Binary alloy on the close-packed bilayer, with V₁, V₁′ and V₂

The infinite close-packed bilayer consists of the integer points (x, y, z) with z = 0 or 1 and x − y ≡ z mod 3, with metric R² = x² + xy + y² + 2z². Each site has an occupation n = 0 or 1, and H = Σ V nᵢnⱼ, counting each pair once, with couplings labelled by symmetry class. A solute atom has n = 1, and a host atom n = 0.

class | R² | example | pairs per site
1 | 3 | (0,0,0) to (1,1,0), Δz = 0 | 3
1′ | 3 | (0,0,0) to (1,0,1), Δz = ±1 | 3/2
2 | 6 | (0,0,0) to (0,2,1) | 3/2

Bound the least energy per site E₀ at each concentration θ from 0 to 1/2, for (V₁, V₁′, V₂) = (5, 3, 1), (6, 2, 3), (10, −2, 3), (4, 2, −1), (3, 3, −1) and (5, 2, 1).

With spatial averages θ = ⟨n⟩ and P = ⟨nᵢnⱼ⟩, the energy per site is E = 3V₁P₁ + (3/2)V₁′P₁′ + (3/2)V₂P₂. An inequality that holds in every state of a small cluster can be averaged over all the cluster's symmetry images. That makes it a linear constraint on these moments in any configuration, periodic or not. Below, a, b, c, … are the values on a cluster's sites, in order, and brackets give the classes of their pairs. Coexisting domains of two structures attain the chord between their points (θ, E). Kanamori's method proves a chord to be E₀ by writing E minus the chord as a sum of nonnegative terms.

For (5, 3, 1), E = 15P₁ + (9/2)P₁′ + (3/2)P₂. A search of periodic cells suggests these structures, with moments (θ, P₁, P₁′, P₂):
I: the pure host; (0, 0, 0, 0); E = 0
II: solute atoms only where 3x + z ≡ 1 mod 9 (6-site cell); (1/6, 0, 0, 0); E = 0
III: solute atoms only where y + 2z ≡ 0 mod 4 (8-site cell); (1/4, 0, 0, 1/6); E = 1/4
IV: solute atoms only where x + y ≡ 0 mod 3 (6-site cell); (1/3, 0, 1/9, 1/9); E = 2/3
V: solute atoms only where y + 2z ≡ 0, 1 mod 4 (8-site cell); (1/2, 1/6, 1/6, 1/3); E = 15/4

Chord I–II is exact, as E = 15P₁ + (9/2)P₁′ + (3/2)P₂ ≥ 0.
On the regular octahedron a (0,0,0), b (1,1,0), c (−1,2,0), d (1,0,1), e (−1,1,1), f (0,2,1) [ab, ac, bc, de, df, ef in class 1; ad, ae, bd, bf, ce, cf in 1′; af, be, cd in 2], the integer N = a+b+c+d+e+f has ⟨N⟩ = 6θ and ⟨N²⟩ = 6θ + 12P₁ + 12P₁′ + 6P₂, so (N−1)(N−2) ≥ 0 gives L₁ = 1 − 6θ + 6P₁ + 6P₁′ + 3P₂ ≥ 0.
Chord II–III is exact, as E − (3θ − 1/2) = (1/2)L₁ + 12P₁ + (3/2)P₁′ ≥ 0.
On the regular tetrahedron a (2,−1,0), b (0,0,0), c (1,1,0), d (1,0,1) [ab, ac, bc in 1; ad, bd, cd in 1′], N = a+b+c+d has ⟨N⟩ = 4θ and ⟨N²⟩ = 4θ + 6P₁ + 6P₁′, so (N−1)(N−2) ≥ 0 gives L₂ = 1 − 4θ + 3P₁ + 3P₁′ ≥ 0.
Chord III–IV is exact, as E − (5θ − 1) = (1/2)L₁ + (1/2)L₂ + (21/2)P₁ ≥ 0.
On (0,0,0), (1,1,0), (−1,2,0) [all pairs in class 1], (a+b+c−1)(a+b+c−2) ≥ 0 gives L₃ = 1 − 3θ + 3P₁ ≥ 0.
On the sites of L₁, N = a+b+c+d+e+f has ⟨N⟩ = 6θ and ⟨N²⟩ = 6θ + 12P₁ + 12P₁′ + 6P₂, so (N−2)(N−3) ≥ 0 gives L₄ = 1 − 4θ + 2P₁ + 2P₁′ + P₂ ≥ 0.
Chord IV–V is exact, as E − ((37/2)θ − 11/2) = (1/2)L₂ + (7/2)L₃ + (3/2)L₄ ≥ 0.

The formation energies E − 21θ are −7/2 (II), −5 (III), −19/3 (IV) and −27/4 (V). A linear program at fixed θ also bounds E₀, starting from the range that the one-site moment leaves each term alone (Fréchet's inequalities). The table gives its bound at the θ of II, III, IV and V as larger clusters are admitted, and the worst gap there, relative to the 5/3 by which IV beats a random arrangement with the same θ, which has E = 7/3.

θ | 1/6 | 1/4 | 1/3 | 1/2 | gap
each term alone (Fréchet) | 0 | 0 | 0 | 0 | 225%
plus L on ≤ 3 sites | 0 | 0 | 0 | 5/2 | 75%
plus L on ≤ 4 sites | 0 | 0 | 1/2 | 13/4 | 30%
plus L on ≤ 6 sites | 0 | 1/4 | 2/3 | 15/4 | 0

For (6, 2, 3), E = 18P₁ + 3P₁′ + (9/2)P₂. The candidates are:
I: θ = 0, E = 0
II: θ = 1/6, E = 0
VI: solute atoms only at (0,0,0), (2,1,1), with periods (2,2,0), (−2,4,0) (8-site cell); (1/4, 0, 1/12, 0); E = 1/4
IV: θ = 1/3, E = 5/6
VII: solute atoms only where x + y + z ≡ 0 mod 2 (4-site cell); (1/2, 1/6, 1/3, 0); E = 4

Chord I–II is exact, as E = 18P₁ + 3P₁′ + (9/2)P₂ ≥ 0.
Chord II–VI is exact, as E − (3θ − 1/2) = (1/2)L₁ + 15P₁ + 3P₂ ≥ 0.
On the sites of L₂, N = a+b+c−d has ⟨N⟩ = 2θ and ⟨N²⟩ = 4θ + 6P₁ − 6P₁′, so N(N−1) ≥ 0 gives L₅ = θ + 3P₁ − 3P₁′ ≥ 0.
Chord VI–IV is exact, as E − (7θ − 3/2) = (3/2)L₁ + 2L₅ + 3P₁ ≥ 0.
Chord IV–VII is exact, as E − (19θ − 11/2) = L₃ + (9/2)L₄ + 2L₅ ≥ 0.
The formation energies E − (51/2)θ are −17/4 (II), −49/8 (VI), −23/3 (IV) and −35/4 (VII). At θ = 1/2 the linear program's bound, with Fréchet's inequalities always kept, drops from 4 to 15/4 without L₃ and 7/2 without L₄. No other single L matters there.

For (10, −2, 3), E = 30P₁ − 3P₁′ + (9/2)P₂. The candidates are:
I: θ = 0, E = 0
VI: θ = 1/4, E = −1/4
IV: θ = 1/3, E = 1/6
VII: θ = 1/2, E = 4

Chord I–VI is exact, as E + θ = L₅ + 27P₁ + (9/2)P₂ ≥ 0.
Chord VI–IV is exact, as E − (5θ − 3/2) = (3/2)L₁ + 4L₅ + 9P₁ ≥ 0.
Chord IV–VII is exact, as E − (23θ − 15/2) = 3L₃ + (9/2)L₄ + 4L₅ ≥ 0.
The formation energies E − (63/2)θ are −65/8 (VI), −31/3 (IV) and −47/4 (VII). At θ = 1/2 the linear program's bound drops from 4 to 13/4 without L₃ and 7/2 without L₅. No other single L matters there.

For (4, 2, −1), E = 12P₁ + 3P₁′ − (3/2)P₂. The candidates are:
I: θ = 0, E = 0
VIII: solute atoms only at (0,0,0), (0,2,1), with periods (2,2,0), (−2,4,0) (8-site cell); (1/4, 0, 0, 1/4); E = −3/8
IV: θ = 1/3, E = 1/6
IX: solute atoms only where x + y ≡ 0 mod 2 (4-site cell); (1/2, 1/6, 1/6, 1/2); E = 7/4

On a (0,0,0), b (1,1,0), c (−1,2,0), d (1,0,1), e (0,2,1) [ab, ac, bc, de in 1; ad, bd, be, ce in 1′; ae, cd in 2], N = a+b+c−d−e has ⟨N⟩ = θ and ⟨N²⟩ = 5θ + 8P₁ − 8P₁′ − 4P₂, so N(N−1) ≥ 0 gives L₆ = θ + 2P₁ − 2P₁′ − P₂ ≥ 0.
Chord I–VIII is exact, as E + (3/2)θ = (3/2)L₆ + 9P₁ + 6P₁′ ≥ 0.
Chord VIII–IV is exact, as E − ((13/2)θ − 2) = 2L₂ + (3/2)L₆ + 3P₁ ≥ 0.
Chord IV–IX is exact, as E − ((19/2)θ − 3) = 2L₂ + L₃ + (3/2)L₆ ≥ 0.
The formation energies E − (27/2)θ are −15/4 (VIII), −13/3 (IV) and −5 (IX). At θ = 1/2 the linear program's bound drops from 7/4 to 3/2 without L₂ and 13/8 without L₃. No other single L matters there.

For (3, 3, −1), E = 9P₁ + (9/2)P₁′ − (3/2)P₂. The candidates are:
I: θ = 0, E = 0
VIII: θ = 1/4, E = −3/8
IX: θ = 1/2, E = 3/2

Chord I–VIII is exact, as E + (3/2)θ = (3/2)L₆ + 6P₁ + (15/2)P₁′ ≥ 0.
On (0,0,0), (0,2,1) [in class 2], L₇ = ⟨b(1−a)⟩ = θ − P₂ ≥ 0.
Chord VIII–IX is exact, as E − ((15/2)θ − 9/4) = (9/4)L₂ + (9/8)L₆ + (3/8)L₇ ≥ 0.
The formation energies E − 12θ are −27/8 (VIII) and −9/2 (IX). At θ = 1/2 the linear program's bound drops from 3/2 to 9/8 without L₂. No other single L matters there.

For (5, 2, 1), E = 15P₁ + 3P₁′ + (3/2)P₂. The candidates are:
I: θ = 0, E = 0
II: θ = 1/6, E = 0
IV: θ = 1/3, E = 1/2
VII: θ = 1/2, E = 7/2

Chord I–II is exact, as E = 15P₁ + 3P₁′ + (3/2)P₂ ≥ 0.
Chord II–IV is exact, as E − (3θ − 1/2) = (1/2)L₁ + 12P₁ ≥ 0.
Chord IV–VII is exact, as E − (18θ − 11/2) = 4L₃ + (3/2)L₄ ≥ 0.
The formation energies E − (39/2)θ are −13/4 (II), −6 (IV) and −25/4 (VII).

The searches whose results were kept took 0.01 s, with candidate clusters and inequalities already listed.